Seven quantum particles joined as a network of 16 bonds: bounds from springs

Seven distinguishable particles of mass 1 move in the two-dimensional continuum at zero total momentum. They are bonded along 12, 13, 14, 15, 16, 17, 27, 34, 35, 36, 45, 46, 47, 56, 57, 67, and H = Σpᵢ²/2mᵢ + Σ_bonds v(r), with ħ = 1. Bound the ground-state energy E for v = √r and v = r.

Bounds are rounded outwards (lower ones down, upper ones up), and the constants in their formulas in the safe direction. Percentages come from the printed numbers.

If the kinetic energy is at least Σap², with each p conjugate to its bond, then E is at least the sum of the lowest levels e(a) of ap² + v. The naive split divides each particle's 1/2m equally among its bonds. Any springs kr²/2 on the bonds give a split that wastes nothing: if their ground state has ⟨r²⟩ = D on a bond, then a = kD²/2 and p = Σₗ⟨rₗ·r⟩pₗ/⟨r²⟩ (optimized Hall–Post). In the tables D, a and e are rounded down in turn, and sums count each bond of a row. For k = 1 the normal modes' z = ω² solve (z − 6)²(z − 7)(z³ − 13z² + 51z − 57) = 0, and are 1.91, 4.57, 6, 6, 6.51, 7, so Σω = ΣD ≈ 13.62.
bonds | naive a | D | a
12 | 1/12 + 1/4 = 1/3 | 1.023339 | 0.523611
13 | 1/12 + 1/8 = 5/24 | 0.844075 | 0.356231
14, 15, 16 | 1/12 + 1/10 = 11/60 | 0.795197 | 0.316169
17 | 1/12 + 1/10 = 11/60 | 0.791568 | 0.313289
27 | 1/4 + 1/10 = 7/20 | 1.037382 | 0.538080
34, 35, 36 | 1/8 + 1/10 = 9/40 | 0.861747 | 0.371303
45, 46, 56 | 1/10 + 1/10 = 1/5 | 0.816496 | 0.333332
47, 57, 67 | 1/10 + 1/10 = 1/5 | 0.833990 | 0.347769

For v = √r, scaling gives e(a) ≥ 1.51575 a^(1/5). The best springs obey k ∝ 1/D^(3/4), solved by iteration (0.06 s) and rounded.
bond | naive e | e at k = 1 | tuned k | D | a | e
12 | 1.216 | 1.33177 | 0.77 | 1.14150 | 0.50166 | 1.32041
13 | 1.107 | 1.23303 | 0.95 | 0.86628 | 0.35645 | 1.23318
14 (×3) | 1.079 | 1.20395 | 1 | 0.80640 | 0.32514 | 1.21071
17 | 1.079 | 1.20175 | 0.99 | 0.81384 | 0.32785 | 1.21272
27 | 1.228 | 1.33905 | 0.76 | 1.16085 | 0.51207 | 1.32584
34 (×3) | 1.124 | 1.24329 | 0.93 | 0.88550 | 0.36461 | 1.23877
45 (×3) | 1.098 | 1.21675 | 0.98 | 0.82831 | 0.33618 | 1.21882
47 (×3) | 1.098 | 1.22711 | 0.96 | 0.85274 | 0.34903 | 1.22800
Summing over bonds gives E ≥ 17.827 (naive), 19.77890 (k = 1) and 19.78105 (tuned k). Parabolas α + 0.427 kr²/2 that touch v lie above it, so envelope theory gives Σα + Σω ≤ 12.919 + 13.171 × √0.427, and E ≤ 21.526. A Gaussian with variances sD has ⟨H⟩ ≤ 3.2928/s + 16.691 s^(1/4), so E ≤ 19.899 at s = 0.827. Write it as exp(−ρ²/4s). Any function of this hyperradius ρ sees at most −1.0976∇² + 9.1109 √ρ in 12 dimensions, the operator that reproduces those terms, so E ≤ 19.872.
Thus 19.78105 ≤ E ≤ 19.872. Relative to the best upper bound, the three splits fall short by 10%, 0.47% and 0.46%, and the envelope misses by 8.3%. Tuning the springs closes 2% of the gap left at k = 1.

For v = r, scaling gives e(a) ≥ 1.73721 a^(1/3). The best springs obey k ∝ 1/√D, solved by iteration (0.06 s) and rounded.
bond | naive e | e at k = 1 | tuned k | D | a | e
12 | 1.204 | 1.40019 | 0.86 | 1.090334 | 0.511196 | 1.38904
13 | 1.029 | 1.23148 | 0.97 | 0.856788 | 0.356031 | 1.23125
14 (×3) | 0.986 | 1.18347 | 1 | 0.801748 | 0.321399 | 1.18996
17 | 0.986 | 1.17986 | 1 | 0.804869 | 0.323907 | 1.19305
27 | 1.224 | 1.41297 | 0.85 | 1.108335 | 0.522072 | 1.39882
34 (×3) | 1.056 | 1.24861 | 0.96 | 0.875224 | 0.367688 | 1.24454
45 (×3) | 1.015 | 1.20451 | 0.99 | 0.823386 | 0.335592 | 1.20722
47 (×3) | 1.015 | 1.22165 | 0.97 | 0.846173 | 0.347264 | 1.22106
Summing over bonds gives E ≥ 16.659 (naive), 19.79922 (k = 1) and 19.80050 (tuned k). Parabolas α + 1.16 kr²/2 that touch v lie above it, so envelope theory gives Σα + Σω ≤ 7.164 + 13.350 × √1.16, and E ≤ 21.543. A Gaussian with variances sD has ⟨H⟩ ≤ 3.3374/s + 18.668 √s, so E ≤ 19.875 at s = 0.504. Functions of its hyperradius see at most −1.1125∇² + 5.5024 ρ in 12 dimensions, so E ≤ 19.858.
Thus 19.80050 ≤ E ≤ 19.858. Relative to the best upper bound, the three splits fall short by 16%, 0.30% and 0.29%, and the envelope misses by 8.5%. Tuning the springs closes 2% of the gap left at k = 1.